Testing the textbook uncertainty estimate for a three-term power-law potential in two dimensions

(a) A particle in two dimensions has H = −∇² + V with V = r²/4 − r/2 − 6/r (ħ²/2m = 1). E₀ is its lowest energy with angular momentum ℓ = 2. The kinetic energy here is at least 9/⟨r²⟩. Let C be the minimum over s > 0 of F = 9/s² + V(s). Prove or refute the claim E₀ ≥ C.
(b) As in (a), with V = 2r² − r/2 − 6/r.
(c) As in (a), with V = 9r² − r/2 − 6/r.

Bounds, including those on C, are rounded outwards (lower ones down, upper ones up). Gaps and percentages come from the rounded numbers as printed.

(a) Writing ψ = r²e^(2iθ)f(r) makes f a radial function in 6 dimensions, with ∇²f = f″ + 5f′/r and weight r⁵.

Jensen's inequality would settle it if V were convex in r², but −6/r is concave in it. Here F = s²/4 − s/2 − 6/s + 9/s², and
  s²(F + 23/30) = s⁴/4 − s³/2 + 23s²/30 − 6s + 9 = (1/4)(s² − s − 7/3)² + (101/60)(s − 215/101)² + 10/909 ≥ 0
while F(2) = 1 − 1 − 3 + 9/4 = −3/4 = −0.75. So C is at most that, and at least −23/30 > −0.767.

The state f = e^(−ar) has ⟨rⁿ⁺¹⟩/⟨rⁿ⟩ = (n + 6)/(2a), and kinetic energy a². So ⟨H⟩ = a² + 21/(8a²) − 3/(2a) − 12a/5, which has a minimum near a = 1.57, and a = 3/2 gives E₀ ≤ 9/4 + 7/6 − 1 − 18/5 = −71/60 < −1.183. That is less than C, so the claim is false.

A valid lower bound. For real W(r), integrating ‖f′ + Wf‖² by parts gives H = A†A + U, with A = d/dr + W and U = V + div W − W², where div W = W′ + 5W/r (it is enough to treat f that vanish near r = 0). As A†A ≥ 0, E₀ ≥ inf U, and a number lies under U if the difference can be written with no negative term. With W = kr + b + a/r, U = (1/4 − k²)r² − (2bk + 1/2)r − 2ak − b² + 6k + (−2ab + 5b − 6)/r + (4a − a²)/r², and inf U is largest near a = 0.200, b = 0.819 and k = 0.309. For W = 3r/10 + 17/20 + 7/(40r),
  div W = 9/5 + 17/(4r) + 7/(10r²) and W² = 9r²/100 + 51r/100 + 331/400 + 119/(400r) + 49/(1600r²)
  U = 4r²/25 − 101r/100 + 389/400 − 819/(400r) + 1071/(1600r²)
  r²(U + 127/100) = 4r⁴/25 − 101r³/100 + 897r²/400 − 819r/400 + 1071/1600 = (4/25)(r² − 101r/32 + 2)² + (11/1280)(r − 8/5)² + 59/8000 ≥ 0
so E₀ ≥ −127/100 = −1.27.

So −1.270 ≤ E₀ ≤ −1.183, a gap of 3.7% of the kinetic energy (2.36). Numerically (uncertified) E₀ ≈ −1.2444. On the same scale the lower bound misses it by 1.1%, and the upper by 2.6%. C ≈ −0.7641 lies above the numerical E₀ by 20% of that scale.

(b) Jensen's inequality would settle it if V were convex in r², but −6/r is concave in it. Here F = 2s² − s/2 − 6/s + 9/s², and
  s²(F − 55/16) = 2s⁴ − s³/2 − 55s²/16 − 6s + 9 = 2(s² − s/8 − 3/2)² + (81/32)(s − 4/3)² ≥ 0
while F(4/3) = 32/9 − 2/3 − 9/2 + 81/16 = 497/144 < 3.452. So C is at most that, and at least 55/16 > 3.437.

The state f = e^(−a²r²/2) has ⟨rⁿ⁺²⟩/⟨rⁿ⟩ = (n + 6)/(2a²) and ⟨r⟩ = 15√π/(16a), and kinetic energy 3a². So ⟨H⟩ = 3a² + 6/a² − 15√π/(32a) − 9√π·a/4, which has a minimum near a = 1.37, and a = 4/3 gives E₀ ≤ 16/3 + 27/8 − 45√π/128 − 3√π < 2.768. That is less than C, so the claim is false.

A valid lower bound. With W = br + a, U = (2 − b²)r² − (2ab + 1/2)r + 6b − a² + (5a − 6)/r, and inf U is largest near a = 1.20 and b = 0.947. For W = 9r/10 + 6/5,
  div W = 27/5 + 6/r and W² = 81r²/100 + 54r/25 + 36/25
  U = 119r²/100 − 133r/50 + 99/25
  U − 841/340 = 119r²/100 − 133r/50 + 2527/1700 = (119/100)(r − 19/17)² ≥ 0
so E₀ ≥ 841/340 > 2.473.

So 2.473 ≤ E₀ ≤ 2.768, a gap of 5.2% of the kinetic energy (5.72). Numerically (uncertified) E₀ ≈ 2.6779. On the same scale the lower bound misses it by 3.6%, and the upper by 1.6%. C ≈ 3.4400 lies above the numerical E₀ by 13% of that scale.

(c) Jensen's inequality would settle it if V were convex in r², but −6/r is concave in it. Here F = 9s² − s/2 − 6/s + 9/s², and
  s²(F − 45/4) = 9s⁴ − s³/2 − 45s²/4 − 6s + 9 = 9(s² − s/36 − 5/6)² + (539/144)(s − 6/7)² ≥ 0
while F(7/8) = 441/64 − 7/16 − 48/7 + 576/49 = 35597/3136 < 11.36. So C is at most that, and at least 45/4 = 11.25.

The state f = e^(−a²r²/2) has ⟨rⁿ⁺²⟩/⟨rⁿ⟩ = (n + 6)/(2a²) and ⟨r⟩ = 15√π/(16a), and kinetic energy 3a². So ⟨H⟩ = 3a² + 27/a² − 15√π/(32a) − 9√π·a/4, which has a minimum near a = 1.91, and a = 2 gives E₀ ≤ 12 + 27/4 − 15√π/64 − 9√π/2 = 75/4 − 303√π/64 < 10.36. That is less than C, so the claim is false.

A valid lower bound. With W = br + a, U = (9 − b²)r² − (2ab + 1/2)r + 6b − a² + (5a − 6)/r, and inf U is largest near a = 1.20 and b = 2.36. For W = 7r/3 + 6/5,
  div W = 14 + 6/r and W² = 49r²/9 + 28r/5 + 36/25
  U = 32r²/9 − 61r/10 + 314/25
  U − 119/12 = 32r²/9 − 61r/10 + 793/300 = (183/52)(r − 13/15)² + 17r²/468 ≥ 0
so E₀ ≥ 119/12 > 9.91.

So 9.91 ≤ E₀ ≤ 10.36, a gap of 4.1% of the kinetic energy (11.1). Numerically (uncertified) E₀ ≈ 10.216. On the same scale the lower bound misses it by 2.8%, and the upper by 1.3%. C ≈ 11.269 lies above the numerical E₀ by 9.5% of that scale.